A moment hierarchy for spins 3/2 on a polyhedron of 2 triangles, 6 quadrilaterals, 6 pentagons and 6 hexagons

All 30 sites have spin s = 3/2. H = Σ J Sᵢ·Sⱼ over 48 bonds:
J = 1 on the path 1–2–…–30, 1–8, 1–14, 2–29, 3–6, 4–30, 5–26, 6–20, 7–10, 7–20, 9–13, 11–18, 12–15, 15–28, 16–24, 16–28, 17–23, 19–22, 21–25, 27–30
It has 1.2×10¹⁸ states and 12 site symmetries. Enclose its ground-state energy E₀.

Bounds are rounded outwards (lower ones down, upper ones up). Gaps and percentages come from the printed bounds.

Luttinger–Tisza. As a matrix, J + diag(μ) ⪰ 0 for μ = 2.65 on {1,2,11,18,25,26}, 2.73 on {3,5,8,10,12,14,17,19,21,24,27,29}, 2.17 on {4,9,13,22,23,30} and 2.99 on {6,7,15,16,20,28}. Then H + ½Σ μSᵢ² is a sum of squares, and E₀ ≥ −½Σ μ s(s+1) = −½(6×2.65×3.75 + 12×2.73×3.75 + 6×2.17×3.75 + 6×2.99×3.75) ≥ −149.29. With s² instead, unentangled states have ⟨H⟩ ≥ −89.58.

Or split H into solvable pieces and their symmetry images, and add up the minima. S(A) sums the spins on the sites A:
  0.5 S₁·S(2,8,14) ≥ −0.5×(3/2)×(9/2 + 1) = −4.125 [6 images]
  0.5 S₃·S(2,4,6) ≥ −0.5×(3/2)×(9/2 + 1) = −4.125 [12 images]
  0.5 S₄·S(3,5,30) ≥ −0.5×(3/2)×(9/2 + 1) = −4.125 [6 images]
  0.5 S₆·S(3,5) ≥ −0.5×(3/2)×(3 + 1) = −3; likewise S₇·S(8,10), S₁₅·S(12,14), S₁₆·S(17,24), S₂₀·S(19,21) and S₂₈·S(27,29)
  0.5 S(6,7,20)² ≥ 0.5×(1/2)×(3/2) = 0.375; likewise S(15,16,28)²
Pairs in several pieces get their full J: 2×0.5 = 1 on 1–2, 1–8, 3–4, 3–6, 4–30 (and pairs equivalent by symmetry). Subtract the squares' s(s+1) terms, 3×3.75 = 11.25. So E₀ ≥ −6×4.125 − 12×4.125 − 6×4.125 − 6×3 + 2×0.375 − 11.25 = −127.5. Luttinger–Tisza's optimum would make 0.5 S₃·S(2,4,6) ≈ −5.12, below its minimum.

Matrix-product states of spin 0 keeping 10, 30, 100 and 300 multiplets (130 s) certify E₀ ≤ −101.44, −105.47, −106.78 and −107.10. From below, minimize ⟨H⟩ over moments that obey ⟨O†O⟩ ≥ 0 for O in a growing span of operators, and two commutator conditions that any ground state meets. Quadratics are Sᵢ·Sⱼ, Sᵢ×Sⱼ and the symmetric traceless tensors SᵢᵃSⱼᵇ (also with i = j). Gaps are relative to the best trial energy, −107.10:
  the identity and the 30 spins, which is Luttinger–Tisza with the best μ (47 moments, <0.1 s): E₀ ≥ −149.09, gap 39%
  + quadratics on the 48 bonds (515 moments, 0.5 s): E₀ ≥ −111.79, gap 4.4%
  + quadratics on 138 pairs within distance 2 (2486 moments, 10 s): E₀ ≥ −110.98, gap 3.6%
  + ⟨[H, Sᵢ·Sⱼ×Sₖ]⟩ = 0 on connected sites (2486 moments, 11 s): E₀ ≥ −110.93, gap 3.6%
  + ⟨[O†, [H, O]]⟩ ≥ 0 on bonds (2486 moments, 13 s): E₀ ≥ −110.91, gap 3.6%
So −3.697 ≤ E₀/30 ≤ −3.570. Entanglement gains at least −89.58 + 107.1 = 17.52, and the enclosure's width, 3.81, is 22% of that.

The quadratics gain 38.11 in reaching −110.98. That bound falls to −114.47 (9% of the gain lost) without Sᵢ·Sⱼ, falls to −137.36 (69% of the gain lost) without Sᵢ×Sⱼ and barely changes without the tensors.

Uncertified mean ⟨Sᵢ·Sⱼ⟩ in the last relaxation (trial state in brackets), for 90 of the 435 pairs:
  distance 1: −2.67 (−2.50) on 3 pairs like 1–2, −2.27 (−2.25) on 12 pairs like 1–8, −2.52 (−2.39) on 12 pairs like 3–4, −2.67 (−2.67) on 12 pairs like 3–6, −1.72 (−1.55) on 3 pairs like 4–30, −1.36 (−1.21) on 6 pairs like 6–7
  distance 2: 1.51 (1.44) on 12 pairs like 1–3
  distance 3: −0.77 (−0.74) on 12 pairs like 1–4
  distance 4: 1.11 (1.06) on 12 pairs like 1–5
  distance 5: −0.96 (−0.89) on 6 pairs like 1–18
The pieces' gap of 19% arises as the trial state's unrounded correlations give 0.5 S₁·S(2,8,14) ≈ −3.50 against −4.125, 0.5 S₃·S(2,4,6) ≈ −3.65 against −4.125, 0.5 S₄·S(3,5,30) ≈ −3.17 against −4.125, 0.5 S₆·S(3,5) ≈ −2.67 against −3 and 0.5 S(6,7,20)² ≈ 2.0 against 0.375.

With ⟨H⟩ at most the trial energy, quadratics and commutators certify that in any ground state ⟨Sᵢ·Sⱼ⟩, averaged over the 6 pairs like 6–7, is in [−1.57, −0.53], out of [−3.75, 2.25]. Likewise S(S+1) ≤ 48.2, so the total spin is at most 6.